A lower bound worked in full for the prop-2-eniminium ion (H₂CCHCHNH₂⁺), (4e, 4o)

The model geometry is planar Cs, with these bond lengths in Å: C1–C2 1.34; C2–C3 1.42; C3–N 1.29; C1–H1 1.08; C1–H2 1.08; C2–H3 1.08; C3–H4 1.09; N–H5 1.02; N–H6 1.02. Angles: C3–C2–C1 122°, N–C3–C2 124°, H3–C2–C1 121°, H1–C1–C2 121°, H2–C1–C2 122°, H4–C3–C2 118°, H5–N–C3 121°, H6–N–C3 122°. Dihedrals: N–C3–C2–C1 180°, C3–C2–C1–H1 180°, H5–N–C3–C2 0°. H is the Coulomb Hamiltonian of 4 electrons in the 4 natural orbitals of a ¹A′ CASSCF/cc-pVDZ solution, with 13 inner orbitals (12 a′, 1 a″) kept full.

Orbitals (Cs labels; main atomic weights):
1 (a′): σ(C1–C2); C2 2p 38%, C1 2p 37%
2 (a″): π(C1–C2); C2 2p 53%, C1 2p 39%
3 (a″): π*(C1–C2); C1 2p 60%, C2 2p 36%
4 (a′): σ*(C1–C2); C1 2p 27%, C2 2p 25%, C2 2s 23%

With E_pq = Σ_σ a†_pσ a_qσ, and leaving out the constant energy of the nuclei and inner orbitals, H = Σ h_pq E_pq + ½ Σ (pq|rs)(E_pq E_rs − δ_qr E_ps). The integrals below, rounded to whole millihartrees (mEh), define this finite model, whose lower bounds say nothing about the continuum. Those not related to them by permutation symmetry are zero.
h₁₁ = −2637, h₂₂ = −1971, h₃₃ = −1740, h₄₄ = −1469, h₁₄ = −19, h₂₃ = −5
(11|11) = 731, (22|22) = 435, (33|33) = 504, (44|44) = 706, (11|22) = 494, (11|33) = 514, (11|44) = 692, (22|33) = 450, (22|44) = 498, (33|44) = 540
(12|12) = 49, (13|13) = 19, (14|14) = 154, (23|23) = 132, (24|24) = 31, (34|34) = 48
(11|14) = −6, (11|23) = −13, (12|13) = −7, (12|24) = 5, (12|34) = 43, (13|24) = 22, (13|34) = −10, (14|22) = 16, (14|23) = 110, (14|33) = −21, (14|44) = −9, (22|23) = 15, (23|33) = −26, (23|44) = −11

Enclose its lowest singlet energy E by a trial state and a certificate short enough to check.

Energy bounds are rounded outwards (lower ones down, upper ones up), and floors on eigenvalues and the certificate's constant are rounded down. Gaps come from the printed energies.

The determinant Φ with occupations |2200⟩ has E₀ = 2h₁₁ + 2h₂₂ + (11|11) + (22|22) + 4(11|22) − 2(12|12) = −6172. These orthogonal functions have its spin:
E₃₂²Φ/2, with coupling to Φ (23|23) = 132, lies −2h₂₂ + 2h₃₃ − (22|22) + (33|33) − 4(11|22) + 4(11|33) + 2(12|12) − 2(13|13) = 671 above it
E₃₂E₄₁Φ, with squared norm 4 and coupling to Φ −2(13|24) + 4(14|23) = 396
E₄₁²Φ/2, with coupling to Φ (14|14) = 154
E₃₁²E₄₂²Φ/4, with coupling to Φ 0
On Φ and these, H − E₀ has the lower triangle [0; 132, 671; 396, 354, 7022; 154, 0, 354, 2363; 0, 154, 396, 132, 3028]. The coefficients 1, −0.16, −0.04, −0.06, 0.02 give E ≤ −6172 − 49.9748/1.036 ≤ −6220.23. Full CI, which is numerically exact, gives E ≤ −6223.105, so the correlation energy E₀ − E is 51.105 mEh.

On 4 electrons, H is a sum over pairs of K = (h + h′)/3 + v, where h and h′ act on the pair's two electrons and v is their repulsion. A singlet has on average 3 singlet and 3 triplet pairs. Each costs at least K's lowest eigenvalue for its spin (the D condition). The normalized pair 11 has 2×(−2637)/3 + 731 = −1027.0, and 12 has (−2637 − 1971)/3 + 494 ± 49. Here are K's blocks, as rounded lower triangles, each with a floor on its eigenvalues that was proved by exact elimination.
Singlet 11, 14, 22, 23, 33, 44: [−1027.0; −17.4, −522.7; 49.0, 7.1, −879.0; −9.9, 65.0, 18.9, −655.0; 19.0, −14.1, 132.0, −39.1, −656.0; 154.0, −21.7, 31.0, 0, 48.0, −273.3] ≥ −1069.0
Singlet 12, 13, 24, 34: [−993.0; −21.7, −926.0; 14.7, 153.0, −617.7; 132.0, −37.3, −12.7, −481.7] ≥ −1033.0
Triplet 12, 13, 24, 34: [−1091.0; −7.7, −964.0; −4.7, −67.0, −679.7; −88.0, 17.3, −12.7, −577.7] ≥ −1106.1
Triplet 14, 23: [−830.7; 21.0, −919.0] ≥ −923.8
So E ≥ −3×1069.0 − 3×1106.1 = −6525.3, a gap of 591% of the correlation energy.

Holes give the Q condition. The full shell has the Fock elements F₁₁ = −2637 + 731 + 2×494 − 49 + 2×514 − 19 + 2×692 − 154 = 1272, F₂₂ = −1971 + 435 + 2×494 − 49 + 2×450 − 132 + 2×498 − 31 = 1136, F₃₃ = −1740 + 504 + 2×514 − 19 + 2×450 − 132 + 2×540 − 48 = 1573, F₄₄ = −1469 + 706 + 2×692 − 154 + 2×498 − 31 + 2×540 − 48 = 2464, F₁₄ = −39 and F₂₃ = −57, and the energy tr(h + F) = −1372. Its 4 holes have −F for h and the same repulsion, and form 3 singlet and 3 triplet pairs.
Singlet 11, 14, 22, 23, 33, 44: [−117.0; 9.9, −399.3; 49.0, 7.1, −322.3; −9.9, 65.0, 48.1, −321.0; 19.0, −14.1, 132.0, −9.9, −544.7; 154.0, 5.7, 31.0, 0, 48.0, −936.7] ≥ −969.4
Singlet 12, 13, 24, 34: [−259.7; −1.0, −415.3; 34.0, 153.0, −671.0; 132.0, −18.0, 8.0, −757.7] ≥ −792.1
Triplet 12, 13, 24, 34: [−357.7; 13.0, −453.3; −24.0, −67.0, −733.0; −88.0, −2.0, 8.0, −853.7] ≥ −869.0
Triplet 14, 23: [−707.3; 21.0, −585.0] ≥ −710.9
So E ≥ −1372 − 3×969.4 − 3×869.0 = −6887.2, a gap of 1299%.

Subtracting squares first does better. Let γ_pq = ⟨E_pq⟩ and Γ_pq,rs = Σ_στ ⟨a†_pσ a†_qτ a_sτ a_rσ⟩ = Γ_qp,sr = Γ_rs,pq in a real state, so that ⟨H⟩ = Σ h_pq γ_pq + ½ Σ (pr|qs) Γ_pq,rs. ‖B‖² is ⟨B†B⟩ summed over any spin components, P†_pq = a†_p↑a†_q↓ + a†_q↑a†_p↓ (one term if p = q), T†_pq creates a normalized triplet pair, and σ_pq = a†_p σ a_q with Pauli's matrices.
s₁ = ‖T†₁₄‖² = 3 − 1.5γ₁₁ − 1.5γ₄₄ + 0.5Γ₁₄,₁₄ − 0.5Γ₁₄,₄₁
s₂ = ‖E₁₄ + 0.3E₂₃ + 0.15E₃₂ + 0.09E₄₁‖² = 0.0081γ₁₁ + 0.0225γ₂₂ + 0.09γ₃₃ + γ₄₄ + 1.0081Γ₁₄,₄₁ + 0.1125Γ₂₃,₃₂ + 0.18Γ₁₁,₄₄ + 0.354Γ₁₂,₄₃ + 0.627Γ₁₃,₄₂ + 0.09Γ₂₂,₃₃
s₃ = ‖P†₁₁ + 0.34P†₂₂ + 0.08P†₃₃ + 0.08P†₄₄‖² = 1.1284 − γ₁₁ − 0.1156γ₂₂ − 0.0064γ₃₃ − 0.0064γ₄₄ + 0.5Γ₁₁,₁₁ + 0.0578Γ₂₂,₂₂ + 0.0032Γ₃₃,₃₃ + 0.0032Γ₄₄,₄₄ + 0.34Γ₁₁,₂₂ + 0.08Γ₁₁,₃₃ + 0.08Γ₁₁,₄₄ + 0.0272Γ₂₂,₃₃ + 0.0272Γ₂₂,₄₄ + 0.0064Γ₃₃,₄₄
s₄ = ‖E₁₂ + 0.58E₄₃ + 0.13E₂₄ + 0.11E₁₃‖² = γ₂₂ + 0.3485γ₃₃ + 0.0169γ₄₄ + 0.22γ₂₃ + Γ₁₂,₂₁ + 0.0121Γ₁₃,₃₁ + 0.0169Γ₂₄,₄₂ + 0.3364Γ₃₄,₄₃ + 0.22Γ₁₂,₃₁ + 1.16Γ₁₃,₂₄ + 0.1276Γ₁₃,₃₄ + 0.26Γ₁₄,₂₂ + 0.0286Γ₁₄,₃₂ + 0.1508Γ₂₃,₄₄
s₅ = ‖σ₁₄ + 0.41σ₂₃ − 0.11σ₃₂ − 0.08σ₄₁‖² = 0.0192γ₁₁ + 0.0363γ₂₂ + 0.5043γ₃₃ + 3γ₄₄ − 2.0128Γ₁₄,₁₄ − 1.0064Γ₁₄,₄₁ − 0.3604Γ₂₃,₂₃ − 0.1802Γ₂₃,₃₂ + 0.48Γ₁₁,₄₄ + 0.5712Γ₁₂,₃₄ + 0.2856Γ₁₂,₄₃ − 1.6752Γ₁₃,₂₄ − 0.8376Γ₁₃,₄₂ + 0.2706Γ₂₂,₃₃
s₆ = ‖P†₁₁ − 0.59P†₁₄‖² = 1.6962 − 1.3481γ₁₁ − 0.3481γ₄₄ + 1.18γ₁₄ + 0.5Γ₁₁,₁₁ + 0.3481Γ₁₄,₁₄ + 0.3481Γ₁₄,₄₁ − 1.18Γ₁₁,₁₄
s₇ = ‖P†₂₂ + 0.39P†₂₃ + 0.16P†₃₃‖² = 1.3298 − 1.1521γ₂₂ − 0.1777γ₃₃ − 0.9048γ₂₃ + 0.5Γ₂₂,₂₂ + 0.1521Γ₂₃,₂₃ + 0.1521Γ₂₃,₃₂ + 0.0128Γ₃₃,₃₃ + 0.78Γ₂₂,₂₃ + 0.16Γ₂₂,₃₃ + 0.1248Γ₂₃,₃₃
s₈ = ‖E₁₃ + 0.46E₂₄ − 0.2E₁₂ + 0.05E₄₃‖² = 0.04γ₂₂ + 1.0025γ₃₃ + 0.2116γ₄₄ − 0.4γ₂₃ + 0.04Γ₁₂,₂₁ + Γ₁₃,₃₁ + 0.2116Γ₂₄,₄₂ + 0.0025Γ₃₄,₄₃ − 0.4Γ₁₂,₃₁ − 0.02Γ₁₃,₂₄ + 0.1Γ₁₃,₃₄ − 0.184Γ₁₄,₂₂ + 0.92Γ₁₄,₃₂ + 0.046Γ₂₃,₄₄
s₉ = ‖E₂₃ − 0.33E₁₄ + 0.14E₃₂ + 0.07E₄₁‖² = 0.0049γ₁₁ + 0.0196γ₂₂ + γ₃₃ + 0.1089γ₄₄ + 0.1138Γ₁₄,₄₁ + 1.0196Γ₂₃,₃₂ − 0.0462Γ₁₁,₄₄ + 0.0476Γ₁₂,₄₃ − 0.6404Γ₁₃,₄₂ + 0.28Γ₂₂,₃₃
s₁₀ = ‖P†₂₂ − 0.36P†₁₁ + 0.17P†₃₃ + 0.02P†₄₄‖² = 1.1589 − 0.1296γ₁₁ − γ₂₂ − 0.0289γ₃₃ − 0.0004γ₄₄ + 0.0648Γ₁₁,₁₁ + 0.5Γ₂₂,₂₂ + 0.01445Γ₃₃,₃₃ + 0.0002Γ₄₄,₄₄ − 0.36Γ₁₁,₂₂ − 0.0612Γ₁₁,₃₃ − 0.0072Γ₁₁,₄₄ + 0.17Γ₂₂,₃₃ + 0.02Γ₂₂,₄₄ + 0.0034Γ₃₃,₄₄

In ⟨H⟩ − 86.5s₁ − 504.2s₂ − 169s₃ − 117s₄ − 40s₅ − 24.2s₆ − 69s₇ − 87s₈ − 92s₉ − 31s₁₀, these coefficients change:
constant: −3×86.5 − 1.1284×169 − 1.6962×24.2 − 1.3298×69 − 1.1589×31 ≥ −618.93
γ₁₁: −2637 + 1.5×86.5 − 0.0081×504.2 + 169 − 0.0192×40 + 1.3481×24.2 − 0.0049×92 + 0.1296×31 ≈ −2306.91
γ₂₂: −1971 − 0.0225×504.2 + 0.1156×169 − 117 − 0.0363×40 + 1.1521×69 − 0.04×87 − 0.0196×92 + 31 ≈ −1976.05
γ₃₃: −1740 − 0.09×504.2 + 0.0064×169 − 0.3485×117 − 0.5043×40 + 0.1777×69 − 1.0025×87 − 92 + 0.0289×31 ≈ −2011.3
γ₄₄: −1469 + 1.5×86.5 − 504.2 + 0.0064×169 − 0.0169×117 − 3×40 + 0.3481×24.2 − 0.2116×87 − 0.1089×92 + 0.0004×31 ≈ −1984.34
γ₁₄: −38 − 1.18×24.2 ≈ −66.56
γ₂₃: −10 − 0.22×117 + 0.9048×69 + 0.4×87 ≈ 61.49
Γ₁₁,₁₁: 365.5 − 0.5×169 − 0.5×24.2 − 0.0648×31 ≈ 266.89
Γ₁₂,₂₁: 49 − 117 − 0.04×87 = −71.48
Γ₁₃,₃₁: 19 − 0.0121×117 − 87 ≈ −69.42
Γ₁₄,₁₄: 692 − 0.5×86.5 + 2.0128×40 − 0.3481×24.2 ≈ 720.84
Γ₁₄,₄₁: 154 + 0.5×86.5 − 1.0081×504.2 + 1.0064×40 − 0.3481×24.2 − 0.1138×92 ≈ −289.67
Γ₂₂,₂₂: 217.5 − 0.0578×169 − 0.5×69 − 0.5×31 ≈ 157.73
Γ₂₃,₂₃: 450 + 0.3604×40 − 0.1521×69 ≈ 453.92
Γ₂₃,₃₂: 132 − 0.1125×504.2 + 0.1802×40 − 0.1521×69 − 1.0196×92 ≈ −21.81
Γ₂₄,₄₂: 31 − 0.0169×117 − 0.2116×87 ≈ 10.61
Γ₃₃,₃₃: 252 − 0.0032×169 − 0.0128×69 − 0.01445×31 ≈ 250.13
Γ₃₄,₄₃: 48 − 0.3364×117 − 0.0025×87 ≈ 8.42
Γ₄₄,₄₄: 353 − 0.0032×169 − 0.0002×31 ≈ 352.45
Γ₁₁,₁₄: −12 + 1.18×24.2 ≈ 16.56
Γ₁₁,₂₂: 49 − 0.34×169 + 0.36×31 = 2.7
Γ₁₁,₃₃: 19 − 0.08×169 + 0.0612×31 ≈ 7.38
Γ₁₁,₄₄: 154 − 0.18×504.2 − 0.08×169 − 0.48×40 + 0.0462×92 + 0.0072×31 ≈ 35
Γ₁₂,₃₁: −14 − 0.22×117 + 0.4×87 = −4.94
Γ₁₂,₃₄: 44 − 0.5712×40 ≈ 21.15
Γ₁₂,₄₃: 220 − 0.354×504.2 − 0.2856×40 − 0.0476×92 = 25.71
Γ₁₃,₂₄: 86 − 1.16×117 + 1.6752×40 + 0.02×87 ≈ 19.03
Γ₁₃,₃₄: −20 − 0.1276×117 − 0.1×87 ≈ −43.63
Γ₁₃,₄₂: 220 − 0.627×504.2 + 0.8376×40 + 0.6404×92 ≈ −3.71
Γ₁₄,₂₂: 10 − 0.26×117 + 0.184×87 ≈ −4.41
Γ₁₄,₃₂: 44 − 0.0286×117 − 0.92×87 ≈ −39.39
Γ₂₂,₂₃: 30 − 0.78×69 = −23.82
Γ₂₂,₃₃: 132 − 0.09×504.2 − 0.0272×169 − 0.2706×40 − 0.16×69 − 0.28×92 − 0.17×31 ≈ 29.13
Γ₂₂,₄₄: 31 − 0.0272×169 − 0.02×31 ≈ 25.78
Γ₂₃,₃₃: −52 − 0.1248×69 ≈ −60.61
Γ₂₃,₄₄: −0.1508×117 − 0.046×87 ≈ −21.65
Γ₃₃,₄₄: 48 − 0.0064×169 − 0.0034×31 ≈ 46.81
Sharing each, unrounded, among its equal moments gives new integrals, and a new K.
Singlet 11, 14, 22, 23, 33, 44: [−1004.16; −3.98, −999.25; 2.70, −3.12, −1001.90; −9.90, 23.31, −2.35, −897.01; 7.38, −14.14, 29.13, −28.36, −840.61; 35.00, −28.42, 25.78, −15.31, 46.81, −617.99] ≥ −1008.08
Singlet 12, 13, 24, 34: [−1005.13; −5.22, −994.82; 9.91, 7.66, −811.52; 23.43, −53.91, −0.75, −783.46] ≥ −1008.10
Triplet 12, 13, 24, 34: [−862.17; −0.28, −855.99; 0.09, 11.37, −832.74; −2.28, 10.28, −0.75, −800.30] ≥ −862.30
Triplet 14, 23: [−419.91; 62.69, −853.38] ≥ −862.27
So E ≥ −618.93 − 3×1008.10 − 3×862.30 = −6230.13, a gap of 14%, and with the short trial state −6230.13 ≤ E ≤ −6220.23.

What each square buys, with the weights optimized afresh each time:
square | E ≥ with those up to it | E ≥ with all but it
s₁ | −6430 | −6292.6
s₂ | −6369.9 | −6337.4
s₃ | −6316.9 | −6318.7
s₄ | −6266.6 | −6296.9
s₅ | −6257.1 | −6239.4
s₆ | −6251.6 | −6237.5
s₇ | −6246.1 | −6247.2
s₈ | −6237.0 | −6246.1
s₉ | −6233.6 | −6237.0
s₁₀ | −6229.6 | −6233.6

A semidefinite program over all squares of aa, a†a† and a†a (DQG) certifies −6224.271 (a gap of 2.3%, in 0.02 s). Adding T1 and T2′, the sums of two squares of cubic operators whose three-electron terms cancel, gives −6223.114 (a gap of 0.018%, in 0.04 s).